Casimir inequalities for the spin-½ Heisenberg chain of edge-sharing pentagons

Each cell n ∈ ℤ has spins aₙ, bₙ and cₙ of length ½ (ħ = 1), and

H = Σₙ [4 aₙ·bₙ₊₁ + 8 (bₙ·cₙ + cₙ·aₙ₊₁) + aₙ·bₙ].

Bound the ground-state energy per cell, e, in exact rationals by adding angular momenta.

Bounds and percentage ranges are rounded outwards (lower ends down, upper ends up), but a fraction's decimal after ≈ is rounded to the nearest. The gap and percentages come from the printed bounds.

Averaged over n, let x = ⟨aₙ·bₙ₊₁⟩, y = ⟨bₙ·cₙ + cₙ·aₙ₊₁⟩/2 and z = ⟨aₙ·bₙ⟩, so that e = 4x + 16y + z. A block here is two groups of spins, with one coupling inside each and one between them. The pairs in a group of total length A add up to [A(A + 1) − Σs(s + 1)]/2, and groups of lengths A ≥ B have a scalar product in [−B(A + 1), AB]. A block's lowest level, averaged over its images under the lattice's symmetries, is a linear inequality on the means, and a linear program combines these.

Single bonds give x ≥ −3/4, y ≥ −3/4 and z ≥ −3/4, so e ≥ −3 − 12 − 3/4 = −63/4 = −15.75.

Blocks of three spins:
- b₂·(a₁ + c₂) ≥ −½×(1 + 1), so x + y ≥ −1 (the last optimum had −3/2).
- a₁·(b₁ + b₂) ≥ −½×(1 + 1), so x + z ≥ −1 (was −3/2).
- c₁·(b₁ + a₂) ≥ −½×(1 + 1), so y ≥ −1/2 (was −3/4).
Then e = 3(x + y) + (x + z) + 13y ≥ −3 − 1 − 13/2 = −21/2 = −10.5. An optimal point is x = −1/2, y = −1/2, z = −1/2.

Blocks of four spins:
- b₂·(a₁ + a₂ + c₂) ≥ −½×(3/2 + 1), so x + y + z ≥ −5/4 (was −3/2).
Then e = 3(x + y) + (x + y + z) + 12y ≥ −3 − 5/4 − 6 = −41/4 = −10.25. An optimal point is x = −1/2, y = −1/2, z = −1/4. Such blocks of five or six gain nothing in x, y and z alone.

Bring in the uncoupled p = ⟨aₙ·cₙ + cₙ·bₙ₊₁⟩/2 and q = ⟨aₙ·aₙ₊₁ + bₙ·bₙ₊₁⟩/2, which must cancel in the end:
- With a₂ + b₂ of length 0 or 1, (a₂ + b₂)·(a₁ + c₁ + c₂ + b₃) + 3 a₂·b₂ is at least 0 − 9/4 = −9/4 or −3 + 3/4 = −9/4, so 2x + 2y + 3z + 2p + 2q ≥ −9/4.
- With c₁ + a₂ of length 0 or 1, −2 a₁·(c₁ + a₂) + c₁·a₂ is at least 0 − 3/4 = −3/4 or −1 + 1/4 = −3/4, so y − 2p − 2q ≥ −3/4.
Then e = (10/3)(x + y) + (1/3)(2x + 2y + 3z + 2p + 2q) + (35/3)y + (1/3)(y − 2p − 2q) ≥ −10/3 − 3/4 − 35/6 − 1/4 = −61/6 ≈ −10.1667. An optimal point is x = −1/2, y = −1/2, z = −1/6, p = −1/12, q = 5/24.

Bring in the uncoupled r = ⟨aₙ·cₙ₊₁ + cₙ·bₙ₊₂⟩/2, which must cancel in the end:
- With a₁ + a₂ + c₂ of length ½ or 3/2, 3 b₂·(a₁ + a₂ + c₂) + a₁·a₂ + a₁·c₂ + a₂·c₂ is at least −9/4 − 3/4 = −3 or −15/4 + 3/4 = −3, so 3x + 3y + 3z + p + q + r ≥ −3.
- a₁·c₂ ≤ ½×½, so r ≤ 1/4.
Then e = 3(x + y) + (1/3)(3x + 3y + 3z + p + q + r) + (71/6)y + (1/6)(y − 2p − 2q) − (1/3)r ≥ −3 − 1 − 71/12 − 1/8 − 1/12 = −81/8 = −10.125. An optimal point is x = −1/2, y = −1/2, z = −1/8, p = 1/16, q = 1/16, r = 1/4.

All two-group blocks of up to six among nine consecutive spins (ordered a₁, b₁, c₁, a₂, …), with 16 unknowns, give e ≥ −10.1080 from 15 inequalities, a separate certificate that is not printed. The uncoupled p, q and r were picked with hindsight, by trying subsets of the means in this program's certificate.

From above, take products of blocks in which two groups at full length are coupled to their least total spin. The projection theorem gives the moments, and a bond between blocks has their product. Periods of 1, 2 and 3 cells were searched.
- Single spins, repeated every three cells: point a₁, b₁, a₂, c₂, b₃ up and c₁, b₂, a₃, c₃ down. Then x = (−2×1/4 + 1/4)/3 = −1/12, y = −1/4 and z = (1/4 − 2×1/4)/3 = −1/12, so e ≤ −53/12 ≈ −4.4167.
- Pairs, repeated every three cells: couple a₁ with b₂ to a singlet, so that ⟨a₁·b₂⟩ = −3/4; likewise c₁ with a₂; likewise c₂ with a₃; likewise b₃ with c₃; point b₁ up. Then x = (−3/4 + 2×0)/3 = −1/4, y = (3×0 − 3×3/4)/6 = −3/8 and z = 0, so e ≤ −7.
- Up to five spins, repeated every three cells: couple b₁ + a₂ (spin 1) with c₁ to total spin ½, pointing down, so that, for example, ⟨b₁·c₁⟩ = −1/2, ⟨bᶻ₁⟩ = −1/3 and ⟨cᶻ₁⟩ = 1/6; likewise b₂ + a₃ with c₂, pointing up; likewise b₃ + a₄ with c₃, pointing up. Then x = (1/9 − 2×1/9)/3 = −1/27, y = −1/2 and z = (−2×1/9 + 1/9)/3 = −1/27, so e ≤ −221/27 ≈ −8.1852.

Numerically, weighted clusters of 13 spins certify e ≥ −9.312 (0.8 s for the best cluster tried), and a matrix-product state of bond dimension 32 certifies e ≤ −9.075 (1 s). The gap between the rational bounds −10.1080 (from all two-group blocks) and −221/27 is 1.92, about 21% of |e| ≈ 9.075. By the numerical bounds, the rational lower bound's own error is 41 to 54% of that gap.

The matrix-product state has x = −0.331, y = −0.483, z = −0.023, p = 0.009, q = 0.0003 and r = 0.147 (uncertified). Its excess over −81/8 is the sum of each inequality's slack times its multiplier:

inequality | slack | multiplier | product
x + y ≥ −1 | 0.186 | 3 | 0.558
3x + 3y + 3z + p + q + r ≥ −3 | 0.645 | 1/3 | 0.215
y ≥ −1/2 | 0.017 | 71/6 | 0.201
y − 2p − 2q ≥ −3/4 | 0.248 | 1/6 | 0.041
r ≤ 1/4 | 0.103 | 1/3 | 0.034

These products, from the rounded means, add up to 1.049.

With coupling J on the z bonds, e = 4x + 16y + Jz. Keep to coupled pairs. Other blocks then matter too:
- b₁·(a₁ + c₁) ≥ −½×(1 + 1), so y + z ≥ −1.

J | optimal x, y, z | e ≥
0 to 4 | −1/2, −1/2, −1/4 | −10 − (1/4)J
4 to 16 | −1/4, −1/2, −1/2 | −9 − (1/2)J
16 to 32 | −1/4, −1/4, −3/4 | −5 − (3/4)J